Casimir bounds for Ni₁₀ as a pentagonal prism

All 10 sites are Ni²⁺ (s = 1). H = Σ J Sᵢ·Sⱼ over 15 bonds (model values, cm⁻¹):
J = 8 on 1–2, 1–5, 2–3, 3–4, 4–5, 6–7, 6–10, 7–8, 8–9, 9–10
J = −4 on 1–6, 2–7, 3–8, 4–9, 5–10
Bound E₀, the lowest of its 59,049 energies, by splitting H into solvable pieces.

Bounds are rounded outwards (lower ones down, upper ones up). Gaps, the slack and its shares come from the printed numbers.

If H is a sum of pieces, E₀ is at least the sum of their lowest eigenvalues. S(A) sums the spins on the sites A, so S(A)² = Σ s(s+1) + 2Σ Sᵢ·Sⱼ. Two such spins of sizes a and b, coupled to c (written a ⊗ b → c), have S(A)·S(B) = [c(c+1) − a(a+1) − b(b+1)]/2. Images are under the 20 symmetries generated by (2 5)(3 4)(7 10)(8 9), (1 2 3 4 5)(6 7 8 9 10) and (1 6)(2 7)(3 8)(4 9)(5 10).

Minimizing each bond, E₀ ≥ −10×8×1×(1 + 1) − 5×4×1×1 = −180. That would need S₁·S(2,5) = −2×2 = −4, below its minimum −3.

A star is a site with some of its neighbours. A linear program shares the couplings among stars:
  4 S₁·S(2,5) ≥ −4×1×(2 + 1) = −12 [10 images]
  −4 S₁·S₆ ≥ −4×1×1 = −4; likewise S₂·S₇, S₃·S₈, S₄·S₉ and S₅·S₁₀
Pairs in several pieces get their full J: 2×4 = 8 on 1–2 (and pairs equivalent by symmetry). So E₀ ≥ −10×12 − 5×4 = −140. Bicliques such as S(1,7)·S(2,6) gain nothing.

S(A)², S(B)² and S(A)·S(B) commute, so mixed pieces are solvable too, bonded or not:
  (32/9) S₁·S(2,5) + (8/9) S(2,5)² is least at 1 ⊗ 2 → 1: (32/9)×(−3) + (8/9)×6 = −16/3 [10 images]
  −(8/9) S₁·S(3,4) + (4/9) S(3,4)² is least at 1 ⊗ 1 → 2: −(8/9)×1 + (4/9)×2 = 0 [10 images]
  −4 S₁·S₆ ≥ −4×1×1 = −4; likewise S₂·S₇, S₃·S₈, S₄·S₉ and S₅·S₁₀
Pairs in several pieces get their full J: 2×32/9 + 8/9 = 8 on 1–2; 16/9 − 2×8/9 = 0 on 1–3 (and pairs equivalent by symmetry). Subtract the squares' s(s+1) terms, (80/3)×2 = 160/3. So E₀ ≥ −10×16/3 − 5×4 − 160/3 = −380/3.

Any state's mean energy bounds E₀ from above. A collinear state with 2, 4, 7, 9 down frustrates 1–5, 6–10 and gives −8×8 − 5×4 + 2×8 = −68. In a coupled state Sᵢ acts as gᵢS(A) (projection theorem), with g = 1 at first. Joining A to B adds the energy K times the product S(A)·S(B), where K = Σ J gᵢgⱼ over the bonds between them:
  Align S(1,6) to 2: g = 1/2, inner bonds −4×1 = −4.
  Align S(2,7) to 2: g = 1/2, inner bonds −4×1 = −4.
  Align S(3,5) to 2: g = 1/2.
  Align S(8,10) to 2: g = 1/2.
  S(3,5) with S₄, 2 ⊗ 1 → 1: product (2 − 6 − 2)/2 = −3, K = 2×8×(1/2) = 8, energy −24; g scales by (6 − 3)/2 = 3/2 and −1/2.
  S(3,4,5) with S(8,10), 1 ⊗ 2 → 3: product (12 − 2 − 6)/2 = 2, K = −2×4×(1/2)×(3/4) = −3, energy −6; g scales by (2 + 2)/12 = 1/3 and 2/3.
  S(3,4,5,8,10) with S₉, 3 ⊗ 1 → 2: product (6 − 12 − 2)/2 = −4, K = −4×(−1/6) + 2×8×(1/3) = 6, energy −24; g scales by (12 − 4)/6 = 4/3 and −1/3.
  S(1,6) with S(2,7), 2 ⊗ 2 → 2: product (6 − 6 − 6)/2 = −3, K = 2×8×(1/2)×(1/2) = 4, energy −12; g scales by 1/2 and 1/2.
  S(1,2,6,7) with S(3,4,5,8,9,10), 2 ⊗ 2 → 0: product (0 − 6 − 6)/2 = −6, K = 2×8×(1/4)×(1/3) + 2×8×(1/4)×(4/9) = 28/9, energy −56/3.
So E₀ ≤ −2×4 − 2×24 − 6 − 12 − 56/3 = −278/3, with S = 0.

method | certified E₀ | relative gap to −113.61
15 bonds | ≥ −180.00 | 58%
+ 40 stars | ≥ −140.00 | 23%
+ 5 bicliques | ≥ −140.00 | 23%
25 pieces as above | ≥ −126.67 | 11%
SDP, ⟨O†O⟩ ≥ 0 for O linear in the spins (5 moments, <0.1 s) | ≥ −169.45 | 49%
SDP, O quadratic (76 moments, <0.1 s) | ≥ −116.67 | 2.7%
collinear | ≤ −68.00 | 40%
coupled | ≤ −92.66 | 18%
matrix-product state (51 multiplets kept, S = 0, 0.4 s) | ≤ −113.61 | 0

Uncertified ⟨Sᵢ·Sⱼ⟩, averaged over images, in the matrix-product state (coupled state in brackets): −1.233 (−0.950) on 1–2, 0.747 (0.833) on 1–6. The last split's slack, −113.61 + 126.67 = 13.06, divides among its pieces by how far their means in that state (from unrounded correlations) exceed their minima:
piece | mean | minimum | share with images
(32/9) S₁·S(2,5) + (8/9) S(2,5)² | −4.67 | −16/3 | 51%
−4 S₁·S₆ | −2.99 | −4 | 39%
−(8/9) S₁·S(3,4) + (4/9) S(3,4)² | 0.136 | 0 | 10%